Is the CCSD density matrix that of any state? Borylcyclobutadiene (C₄H₅B) with B–C4 at 2.2 Å, (8e, 8o)

The model geometry is planar Cs, with these bond lengths in Å: C1–C2 1.33; C1–C4 1.58; C2–C3 1.52; C3–C4 1.35; B–C4 1.51; C1–H1 1.07; C2–H2 1.07; C3–H3 1.07; B–H4 1.17; B–H5 1.17. Angles: C4–C1–C2 90°, B–C4–C1 137°, H1–C1–C2 136°, H2–C2–C1 136°, H3–C3–C2 133°, H4–B–C4 119°, H5–B–C4 121°. Dihedral: H4–B–C4–C1 180°. From there B–C4 is set to 2.2 Å, the pieces moving rigidly. H is the Coulomb Hamiltonian of 8 electrons in the 8 natural orbitals of a ¹A′ CASSCF/6-31G solution, with 13 inner orbitals (13 a′) kept full. This finite model is defined by its integrals in double precision, and its lower bounds say nothing about the continuum.

Orbitals (Cs labels; main atomic weights; outer means beyond the valence shells):
1 (a″): π(C1–C2); C2 2p 50%, C1 2p 48%
2 (a′): σ(C3–C4); C3 2p 38%, C4 2p 31%, C4 2s 17%
3 (a′): σ(B–C4); C4 2p 39%, B 2p 33%
4 (a″): π(C3–C4); C3 2p 48%, C4 2p 48%
5 (a″): π*(C3–C4); C3 2p 50%, C4 2p 48%
6 (a′): σ*(B–C4); B 2p 39%, C4 2p 23%, C4 2s 17%
7 (a′): σ*(C3–C4); C4 2p 34%, C3 2p 27%, C3 2s 22%
8 (a″): partly outer C4 p

The determinant Φ with occupations |22220000⟩ lies at −178.7276 hartree. E is H's lowest singlet eigenvalue, in millihartree (mEh) from there, and −E will be called the correlation energy. Which positivity conditions do the CCSD moments break, and does that take the CCSD energy below E?

Energy bounds are rounded outwards (lower ones down, upper ones up), and the Hartree–Fock, MP2, CCSD and CCSD(T) energies towards E. The bounds' gaps, and the percentages that follow, come from the printed numbers.

⟨H⟩ is linear in the one- and two-electron density matrices (the moments), so its minimum under conditions that every state obeys is a lower bound, here certified in interval arithmetic. The minimizing moments are called the optimum. With annihilators a, occupations n = a†a and their total N, ⟨B†B⟩ ≥ 0 for any linear combination B of monomials aa (D), a†a† (Q) or a†a (G). For aaa (T1) or a†aa (T2), the three-electron terms cancel in ⟨B†B + BB†⟩ ≥ 0. The moments are spin-invariant, and obey the sum rules ⟨X(N − 8)⟩ = ⟨XS_z⟩ = 0 for X = 1 or a†a.

Full CI (900 ¹A′ functions) gives a state Ψ with the leading weights |22220000⟩ 0.897, |22202000⟩ 0.047, |22020200⟩ 0.026, |21211010⟩ 0.0084, |22111100⟩ 0.0050, |22110101⟩ 0.0042. Ψ proves E ≤ −106.470 and is numerically exact, so a lower bound's gap to that is its own slack. MP2, CCSD (iterated from the CISD amplitudes) and CCSD(T) are floating-point values for the same H, on the restricted Hartree–Fock solution that Φ relaxes to. Its HOMO–LUMO gap is 0.46 hartree. In mEh from Φ, it lies at −1.012, MP2 at −79.217, CCSD at −104.537 and CCSD(T) at −105.992.

The CCSD moments are symmetrized matrix elements between its left (Λ) and right states. They obey the sum rules and give its energy, but since the two states differ, squares need not be positive. Like the optima, they are uncertified. In this selection, n with no arrow counts both spins, and S is an orbital's spin.
rounded mean of | Ψ | CCSD | DQG+T1+T2 | DQG
n₁ | 2.000 | 2.000 | 2.000 | 1.999
n₂ | 1.979 | 1.980 | 1.979 | 1.975
n₃ | 1.931 | 1.932 | 1.930 | 1.921
n₄ | 1.878 | 1.885 | 1.877 | 1.864
n₅ | 0.116 | 0.110 | 0.117 | 0.131
n₆ | 0.069 | 0.068 | 0.070 | 0.077
n₇ | 0.020 | 0.019 | 0.020 | 0.022
n₈ | 0.007 | 0.006 | 0.008 | 0.011
a†₅↑a†₅↓a₄↓a₄↑ | −0.214 | −0.208 | −0.213 | −0.226
a†₆↑a†₆↓a₃↓a₃↑ | −0.163 | −0.163 | −0.163 | −0.178
a†₇↑a†₇↓a₂↓a₂↑ | −0.059 | −0.058 | −0.059 | −0.069
S₂·S₇ | −0.006 | −0.005 | −0.006 | −0.006
S₄·S₅ | −0.005 | −0.005 | −0.005 | −0.004

An eigenvalue is the least value of a condition's mean square over B with coefficients of norm 1. For the CCSD moments:
condition | eigenvalue | its operator B
D | −0.00030 | 0.73 a₅↓a₅↑ − 0.64 a₆↓a₆↑ + 0.16 a₄↓a₄↑ − 0.10 a₃↓a₃↑ + 0.10 a₈↓a₈↑ + …
Q | −0.00021 | 0.80 a†₃↑a†₃↓ − 0.46 a†₄↑a†₄↓ − 0.23 a†₂↑a†₃↓ + 0.23 a†₂↓a†₃↑ + 0.13 a†₆↑a†₆↓ + …
G | −0.00036 | 0.75 a†₃↑a₆↓ + 0.61 a†₄↑a₅↓ − 0.11 a†₂↑a₆↓ − 0.11 a†₃↑a₇↓ − 0.11 a†₆↑a₃↓ + …
T1 | −0.00027 | 0.77 a₅↓a₅↑a₁↑ − 0.59 a₆↓a₆↑a₁↑ + 0.17 a₄↓a₄↑a₁↑ + …
T2 | −0.00065 | 0.43 n₅↑a₄↑ + 0.43 n₅↓a₄↑ − 0.37 a†₆↑a₈↑a₃↑ − 0.28 a†₆↓a₈↑a₃↓ − 0.27 n₄↓a₄↑ + …

CCSD violates D, for example on orbitals 4 [π(C3–C4)], 5 [π*(C3–C4)] and 6 [σ*(B–C4)]. Take B₁ = a₄↓a₄↑, B₂ = a₅↓a₅↑ and B₃ = a₆↓a₆↑.
rounded mean of | Ψ | CCSD
B₁†B₁ = n₄↑n₄↓ | 0.92857 | 0.93265
B₂†B₂ = n₅↑n₅↓ | 0.04969 | 0.04663
B₃†B₃ = n₆↑n₆↓ | 0.02795 | 0.02771
B₁†B₂ = a†₄↑a†₄↓a₅↓a₅↑ | −0.21351 | −0.20820
B₁†B₃ = a†₄↑a†₄↓a₆↓a₆↑ | −0.00927 | −0.00968
B₂†B₃ = a†₅↑a†₅↓a₆↓a₆↑ | 0.00453 | 0.00460
For B = 2B₁ + 9B₂ − B₃, the last column gives ⟨B†B⟩ = 4×0.93265 + 81×0.04663 + 0.02771 − 36×0.20820 + 4×0.00968 − 18×0.00460 = −0.00394, against 0.03630 in Ψ.

CCSD violates Q, for example on orbitals 2 [σ(C3–C4)], 3 [σ(B–C4)], 5 [π*(C3–C4)], 6 [σ*(B–C4)], 7 [σ*(C3–C4)] and 8 [partly outer C4 p]. Take B₁ = a†₆↑a†₇↑, B₂ = a†₅↑a†₈↑ and B₃ = a†₂↑a†₃↑.
rounded mean of | Ψ | CCSD
B₁†B₁ = (1−n₆↑)(1−n₇↑) = 1 − n₆↑ − n₇↑ + n₆↑n₇↑ | 0.956043 | 0.956675
B₂†B₂ = (1−n₅↑)(1−n₈↑) = 1 − n₅↑ − n₈↑ + n₅↑n₈↑ | 0.938348 | 0.942323
B₃†B₃ = (1−n₂↑)(1−n₃↑) = 1 − n₂↑ − n₃↑ + n₂↑n₃↑ | 0.000518 | 0.000129
B₁†B₂ = a₇↑a₆↑a†₅↑a†₈↑ = a†₅↑a†₈↑a₇↑a₆↑ | 0.000037 | 0.000035
B₁†B₃ = a₇↑a₆↑a†₂↑a†₃↑ = a†₂↑a†₃↑a₇↑a₆↑ | −0.011384 | −0.010996
B₂†B₃ = a₈↑a₅↑a†₂↑a†₃↑ = a†₂↑a†₃↑a₈↑a₅↑ | −0.003089 | −0.003066
For B = 3B₁ + B₂ + 233B₃, the last column gives ⟨B†B⟩ = 9×0.956675 + 0.942323 + 54289×0.000129 + 6×0.000035 − 1398×0.010996 − 466×0.003066 = −0.245275, against 20.310353 in Ψ.

CCSD violates T1, for example on orbitals 1 [π(C1–C2)], 3 [σ(B–C4)], 4 [π(C3–C4)], 5 [π*(C3–C4)] and 6 [σ*(B–C4)]. Take B₁ = a₃↓a₃↑a₁↑, B₂ = a₄↓a₄↑a₁↑, B₃ = a₅↓a₅↑a₁↑ and B₄ = a₆↓a₆↑a₁↑ (braces are anticommutators).
rounded mean of | Ψ | CCSD
{B₁†, B₁} = n₁↑n₃↑n₃↓ + (1−n₁↑)(1−n₃↑)(1−n₃↓) = 1 − n₁↑ − n₃↑ − n₃↓ + n₁↑n₃↑ + n₁↑n₃↓ + n₃↑n₃↓ | 0.95932 | 0.96035
{B₂†, B₂} = n₁↑n₄↑n₄↓ + (1−n₁↑)(1−n₄↑)(1−n₄↓) | 0.92846 | 0.93253
{B₃†, B₃} = n₁↑n₅↑n₅↓ + (1−n₁↑)(1−n₅↑)(1−n₅↓) | 0.04969 | 0.04664
{B₄†, B₄} = n₁↑n₆↑n₆↓ + (1−n₁↑)(1−n₆↑)(1−n₆↓) | 0.02805 | 0.02782
{B₁†, B₂} = [n₁↑ + (1−n₁↑)]a†₃↑a†₃↓a₄↓a₄↑ = a†₃↑a†₃↓a₄↓a₄↑ | 0.00505 | 0.00494
{B₁†, B₃} = [n₁↑ + (1−n₁↑)]a†₃↑a†₃↓a₅↓a₅↑ = a†₃↑a†₃↓a₅↓a₅↑ | −0.01486 | −0.01374
{B₁†, B₄} = [n₁↑ + (1−n₁↑)]a†₃↑a†₃↓a₆↓a₆↑ = a†₃↑a†₃↓a₆↓a₆↑ | −0.16266 | −0.16275
{B₂†, B₃} = [n₁↑ + (1−n₁↑)]a†₄↑a†₄↓a₅↓a₅↑ = a†₄↑a†₄↓a₅↓a₅↑ | −0.21351 | −0.20820
{B₂†, B₄} = [n₁↑ + (1−n₁↑)]a†₄↑a†₄↓a₆↓a₆↑ = a†₄↑a†₄↓a₆↓a₆↑ | −0.00927 | −0.00968
{B₃†, B₄} = [n₁↑ + (1−n₁↑)]a†₅↑a†₅↓a₆↓a₆↑ = a†₅↑a†₅↓a₆↓a₆↑ | 0.00453 | 0.00460
For B = B₁ − 2B₂ − 9B₃ + 7B₄, the last column gives ⟨B†B + BB†⟩ = 0.96035 + 4×0.93253 + 81×0.04664 + 49×0.02782 − 4×0.00494 + 18×0.01374 − 14×0.16275 − 36×0.20820 + 28×0.00968 − 126×0.00460 = −0.02321, against 0.04496 in Ψ.

CCSD violates T2, for example on orbitals 1 [π(C1–C2)], 3 [σ(B–C4)], 4 [π(C3–C4)], 5 [π*(C3–C4)], 6 [σ*(B–C4)] and 7 [σ*(C3–C4)]. Take B₁ = a†₇↓a₄↑a₁↑, B₂ = a†₅↓a₃↑a₁↑, B₃ = a†₆↓a₄↑a₁↑ and B₄ = a†₃↓a₅↑a₁↑.
rounded mean of | Ψ | CCSD
{B₁†, B₁} = n₁↑n₄↑(1−n₇↓) + (1−n₁↑)(1−n₄↑)n₇↓ = n₇↓ + n₁↑n₄↑ − n₁↑n₇↓ − n₄↑n₇↓ | 0.932735 | 0.936338
{B₂†, B₂} = n₁↑n₃↑(1−n₅↓) + (1−n₁↑)(1−n₃↑)n₅↓ | 0.910796 | 0.912755
{B₃†, B₃} = n₁↑n₄↑(1−n₆↓) + (1−n₁↑)(1−n₄↑)n₆↓ | 0.909271 | 0.911530
{B₄†, B₄} = n₁↑(1−n₃↓)n₅↑ + (1−n₁↑)n₃↓(1−n₅↑) | 0.003532 | 0.001592
{B₁†, B₂} = −[n₁↑ + (1−n₁↑)]a†₄↑a†₅↓a₇↓a₃↑ = −a†₄↑a†₅↓a₇↓a₃↑ | 0.000013 | −0.000002
{B₁†, B₃} = −[n₁↑n₄↑ − (1−n₁↑)(1−n₄↑)]a†₆↓a₇↓ = (1 − n₁↑ − n₄↑)a†₆↓a₇↓ | 0.000606 | 0.000696
{B₁†, B₄} = [n₁↑ + (1−n₁↑)]a†₃↓a†₄↑a₇↓a₅↑ = a†₃↓a†₄↑a₇↓a₅↑ | 0.013997 | 0.013391
{B₂†, B₃} = −[n₁↑ + (1−n₁↑)]a†₃↑a†₆↓a₅↓a₄↑ = −a†₃↑a†₆↓a₅↓a₄↑ | −0.000699 | −0.000704
{B₂†, B₄} = −[n₁↑ + (1−n₁↑)]a†₃↑a†₃↓a₅↓a₅↑ = −a†₃↑a†₃↓a₅↓a₅↑ | 0.014860 | 0.013735
{B₃†, B₄} = [n₁↑ + (1−n₁↑)]a†₃↓a†₄↑a₆↓a₅↑ = a†₃↓a†₄↑a₆↓a₅↑ | −0.033916 | −0.033394
For B = B₁ + B₂ − 3B₃ − 76B₄, the last column gives ⟨B†B + BB†⟩ = 0.936338 + 0.912755 + 9×0.911530 + 5776×0.001592 − 2×0.000002 − 6×0.000696 − 152×0.013391 + 6×0.000704 − 152×0.013735 − 456×0.033394 = −0.102517, against 10.576426 in Ψ.

The lower bounds L are:
conditions | L | gap over −E | seconds
DQ | −435.139 | 309% | 0.1
DQG | −116.353 | 9.3% | 0.2
DQG+T1 | −109.930 | 3.2% | 0.6
DQG+T1+T2 | −106.927 | 0.43% | 4.7
Each comes with an identity ⟨H⟩ − L = a sum of squares, which holds for any moments that obey the sum rules. Split by condition, the certificates found give, in mEh:
certificate | moments | D | Q | G | T1 | T2 | rounding | ⟨H⟩ − L
DQ | Ψ | 176.103 | 152.565 | – | – | – | 0.001 | 328.669
DQ | CCSD | 178.682 | 151.920 | – | – | – | 0.000 | 330.602
DQG | Ψ | 1.791 | 0.539 | 7.551 | – | – | 0.002 | 9.883
DQG | CCSD | 1.867 | 0.514 | 9.434 | – | – | 0.001 | 11.816
DQG+T1 | Ψ | 0.220 | 0.057 | 1.497 | 1.685 | – | 0.001 | 3.460
DQG+T1 | CCSD | 0.205 | 0.045 | 3.646 | 1.497 | – | 0.000 | 5.393
DQG+T1+T2 | Ψ | 0.010 | 0.007 | 0.130 | 0.006 | 0.304 | 0.000 | 0.457
DQG+T1+T2 | CCSD | 0.026 | 0.003 | 0.600 | 0.007 | 1.754 | 0.000 | 2.390

CCSD is at least 1.933 mEh above E (about 1.8% of −E), although no state has its moments. CCSD(T) is at least 0.478 mEh above E (about 0.45% of −E). MP2 is at least 27.253 mEh above E (about 26% of −E).